Certified correlations of the spin-(½, 1) Heisenberg sawtooth chain

Each cell n ∈ ℤ has spins aₙ and bₙ of lengths ½ and 1 (ħ = 1), and

H = Σₙ [aₙ·bₙ + bₙ·aₙ₊₁ + aₙ·aₙ₊₁].

Bound the mean of O = aₙ·aₙ₊₁, averaged over n, in every ground state, and then other correlations.

Bounds are rounded outwards (lower ones down, upper ones up). Widths come from the printed bounds.

The spectrum of O runs from −0.75 to 0.25. A matrix-product state of bond dimension χ = 48 has energy at most U = −1.293546 per cell. A ground state of H is a trial state for H + tΣₙO, so if that operator's energy is at least L(t), then t⟨O⟩ ≥ L(t) − U.

For t = 0.25, that operator is the sum of the translates of

K = 0.21 a₁·b₁ + 0.79 a₂·b₂ + 0.79 b₁·a₂ + 0.21 b₂·a₃ + 0.625 a₁·a₂ + 0.625 a₂·a₃.

The sectors of K begin at −1.272 for total spin ½, −1.260 for 3/2, −1.266 for 5/2 and 1.3125 for 7/2. So ⟨O⟩ ≥ (−1.272 + 1.293546)/0.25 ≥ 0.086.

For t = −0.5, take

K = 0.18 a₁·b₁ + 0.82 a₂·b₂ + b₁·a₂ + 0.5 a₁·a₂.

The sectors of K begin at −0.875 for total spin 0, −1.3954 for 1, −1.385 for 2 and 1.125 for 3. So ⟨O⟩ ≤ (−1.396 + 1.293546)/(−0.5) ≤ 0.205.

Averaged over translations, any state's density matrix on the consecutive sites a₁, b₁, a₂, b₂, a₃, b₃, a₄, b₄, a₅ (written a₁…a₅) has equal marginals on its first and last seven spins. Minimizing the energy over all such matrices, at round values of t picked with hindsight from the optimization below, gives:

t | L(t) | ⟨O⟩
−0.05 | −1.30014 | ≤ 0.1319
−0.02 | −1.296179 | ≤ 0.1317
−0.01 | −1.294878 | ≤ 0.1332
0.01 | −1.292304 | ≥ 0.1242
0.02 | −1.291030 | ≥ 0.1258
0.05 | −1.28727 | ≥ 0.1255

With t optimized for each side (in places only coarsely), and shown rounded, the interval closes as follows. Each row rests on separate certificates, which are not printed. At infinite t, H drops out, which leaves a bound on O alone, such as an end of its spectrum. Widths are fractions of the operator's spectral range.

best cluster tried of each length, by L(0) | L(0) | best t found (lower, upper) | ⟨O⟩ | width | time
a₁b₁a₂ | −1.75001 | 1.0, −∞ | −0.207 to 0.25 | 46% | 0.04 s
a₁…b₂ | −1.337 | 0.448, −0.65 | −0.131 to 0.197 | 33% | 0.09 s
a₁…a₃ | −1.3016 | 0.31, −0.37 | 0.093 to 0.186 | 9.3% | 0.1 s
a₁…b₃ | −1.2959 | 0.197, −0.24 | 0.106 to 0.144 | 3.8% | 0.2 s
a₁…a₄ | −1.29385 | 0.071, −0.077 | 0.119 to 0.136 | 1.7% | 0.4 s
a₁…b₄ | −1.29367 | 0.047, −0.042 | 0.1225 to 0.1326 | 1.0% | 2 s
a₁…a₅ | −1.293586 | 0.021, −0.021 | 0.1258 to 0.1316 | 0.58% | 15 s

Without any U, a₁…a₅ allows −0.468 to 0.25; with U = −0.74999 (χ = 1), −0.411 to 0.25; with U = −1.2853 (χ = 2), 0.086 to 0.165; with U = −1.29333 (χ = 4), 0.121 to 0.136.

The same method bounds other means. The last two columns, from the density matrix that gives L(0) and from the trial state, are uncertified.

operator | spectral range | proved on a₁…a₅ | width | at L(0) | trial state
aₙ·bₙ | 1.5 | −0.719 to −0.703 | 1.1% | −0.711 | −0.711
aₙ·aₙ₊₁ | 1 | 0.1258 to 0.1316 | 0.58% | 0.1287 | 0.1290
bₙ·bₙ₊₁ | 3 | 0.743 to 0.755 | 0.40% | 0.749 | 0.750
aₙ·bₙ₊₁ | 1.5 | −0.194 to −0.179 | 1.0% | −0.186 | −0.188
aₙ·aₙ₊₂ | 1 | 0.0504 to 0.0580 | 0.76% | 0.0542 | 0.0557
bₙ·bₙ₊₂ | 3 | 0.520 to 0.542 | 0.73% | 0.531 | 0.536
aₙ·bₙ₊₂ | 1.5 | −0.179 to −0.158 | 1.4% | −0.168 | −0.174
aₙ·aₙ₊₃ | 1 | 0.043 to 0.066 | 2.3% | 0.054 | 0.057
bₙ·bₙ₊₃ | 3 | 0.464 to 0.592 | 4.3% | 0.523 | 0.546

These averages over n have consequences. The spins aₙ and bₙ are entangled for at least some n, as −0.703 < −0.5, the limit for separable states. The term aₙ·aₙ₊₁ has a positive mean energy, at least 0.125.